Cutting a 2×4 ladder into fragments: lower bounds in the extended Hubbard model

The eight sites have one orbital each, and the 10 bonds are 1–2–3–4, 5–6–7–8, 1–5, 2–6, 3–7 and 4–8. The Hamiltonian is H = −t Σ hᵢⱼ + U Σ nᵢ↑nᵢ↓ + V Σ (nᵢ − 1)(nⱼ − 1), where hᵢⱼ = Σσ (c†ᵢσ cⱼσ + h.c.) hops along a bond. Here t = 1, U = 2 and V = 1 on the bonds, so energies are in units of t.

We bound E₀, the lowest energy of this finite lattice model with eight electrons, using interacting pieces of at most six sites.

Bounds are rounded outwards (lower ones down, upper ones up, after a tiny safety margin that can shift even round values). Gaps and percentages come from the printed numbers.

From above, the best determinant found gives −8.300 and a Lanczos vector of spin 0 over 4900 determinants gives E₀ ≤ −8.706, with a hopping energy of −9.81. For a lower bound, put xᵢ = nᵢ − 1 and qᵢ = xᵢ²/2. Since Σxᵢ = 0, the on-site terms equal 2Σqᵢ. If H is cut into pieces, E₀ is at least the sum of their lowest eigenvalues, each taken over all electron numbers N and spins S (Anderson's bound).

Start with the stars (a site and its neighbours). Each term is shared equally among those of the eight pieces that contain it. Like pieces share a row.

piece | how many | N, S | energy ≥
−(1/2)(h₁₂ + h₂₃ + h₂₆) + (2/3)q₁ + (1/2)(q₂ + q₃ + q₆) + (1/2)(x₁x₂ + x₂x₃ + x₂x₆) | 4 | 4, 1 | −1.6446
−(1/2)(h₁₂ + h₁₅) + (2/3)(q₁ + q₅) + (1/2)q₂ + (1/2)(x₁x₂ + x₁x₅) | 4 | 3, 1/2 | −1.2981

So E₀ ≥ −4×1.6446 − 4×1.2981 = −11.7708. The pieces' ground states disagree: ⟨h₁₂⟩ is 1.09 in {1, 2, 3, 6} but 1.45 in {1, 2, 5} (the symmetry-averaged trial state has 0.81), and ⟨q₁⟩ is 0.111 in {1, 2, 3, 6} but 0.246 in {1, 2, 5} (the trial state has 0.251). Moving a little of a term to the piece where it contributes the higher energy raises the sum.

The next table tunes the shares, then adds a free-electron piece that spans the whole graph (its minimum is −Σ|one-electron levels|), and then lets overlapping pieces trade terms Sᵢ·Sⱼ, xᵢxⱼ and longer hops that cancel in the sum. A piece that lies inside a larger one is dropped.

pieces | how many | sites in each | equal | tuned | free piece | trades | gap/hopping energy | seconds
bonds | 10 | 2 | −21.035 | −21.026 | −12.186 | −12.186 | 35% | 0.2
stars | 8 | 3–4 | −11.771 | −11.093 | −10.167 | −10.059 | 14% | 0.3
connected triples | 16 | 3 | −13.701 | −13.002 | −10.770 | −10.744 | 21% | 0.3
squares | 3 | 4 | −11.551 | −11.352 | −10.257 | −10.257 | 16% | 0.2
connected sets of four | 21 | 4 | −13.631 | −9.707 | −9.707 | −9.417 | 7.2% | 1.7
fused squares (joined in pairs where they share a bond) | 2 | 6 | −10.184 | −9.162 | −9.135 | −9.051 | 3.5% | 2.0
bonds with all their neighbours | 4 | 6 | −11.342 | −9.162 | −9.135 | −8.948 | 2.5% | 8.6

For the bonds with all their neighbours, the three steps remove 83%, 1% and 7% of the equal shares' gap.

Here is a whole certificate on the bonds with all their neighbours, with the shares from the column “trades” rounded. Copies are images under the symmetries of H. A piece's slack is its mean in the symmetry-averaged trial state less its bound.

piece | copies | N, S | energy ≥ | slack
−0.28(h₁₂ + h₃₄) − 0.11h₁₄ − 0.01(h₁₇ + h₄₆) − 0.43h₂₃ − 0.08(h₂₆ + h₃₇) − 0.09h₆₇ + 0.16(q₁ + q₄) + 0.32(q₂ + q₃) + 0.07(q₆ + q₇) − 0.02(x₁x₂ + x₃x₄) − 0.2(x₁x₃ + x₂x₄) − 0.03(x₁x₆ + x₂x₇ + x₃x₆ + x₄x₇) − 0.12(x₁x₇ + x₄x₆) + 0.37x₂x₃ + 0.28(x₂x₆ + x₃x₇) − 0.09x₆x₇ − 0.05(S₁·S₂ + S₃·S₄) − 0.13(S₁·S₃ + S₂·S₄) − 0.03(S₁·S₆ + S₄·S₇) − 0.02(S₁·S₇ + S₄·S₆) + 0.25S₂·S₃ + 0.06(S₂·S₆ + S₃·S₇) + 0.14(S₂·S₇ + S₃·S₆) − 0.07S₆·S₇ | 2 | 6, 0 | −1.334 | 0.051
−0.66(h₁₂ + h₅₆) − 0.89h₁₅ − 0.06(h₁₇ + h₃₅) − 0.26(h₂₃ + h₆₇) − 0.64h₂₆ − 0.16h₃₇ + 1.84(q₁ + q₅) + 1.4(q₂ + q₆) + 0.21(q₃ + q₇) + 1.02(x₁x₂ + x₅x₆) + 0.2(x₁x₃ + x₅x₇) + x₁x₅ + 0.03(x₁x₆ + x₂x₅ + x₂x₇ + x₃x₆) + 0.12(x₁x₇ + x₃x₅) + 0.36(x₂x₃ + x₆x₇) + 0.67x₂x₆ − 0.23x₃x₇ + 0.05(S₁·S₂ + S₅·S₆) + 0.13(S₁·S₃ + S₅·S₇) + 0.03(S₁·S₆ + S₂·S₅) + 0.02(S₁·S₇ + S₃·S₅) − 0.09(S₂·S₃ + S₆·S₇) + 0.12S₂·S₆ − 0.14(S₂·S₇ + S₃·S₆) − 0.24S₃·S₇ | 2 | 6, 0 | −2.851 | 0.061
−0.06(h₁₂ + h₃₄ + h₅₆ + h₇₈) + 0.11(h₁₄ + h₅₈) − 0.11(h₁₅ + h₄₈) + 0.07(h₁₇ + h₂₈ + h₃₅ + h₄₆) + 0.04(h₂₃ + h₆₇) − 0.04(h₂₆ + h₃₇) | 1 | free | −0.641 | 0.082

So E₀ ≥ −2×1.334 − 2×2.851 − 0.641 = −9.011. The slacks of all copies add up to 0.306, which is this certificate's gap up to rounding, and 40% of that lies in the piece on {1, 2, 3, 5, 6, 7} and its image. The best entry in the table of all the cuts gives −8.948 ≤ E₀ ≤ −8.706.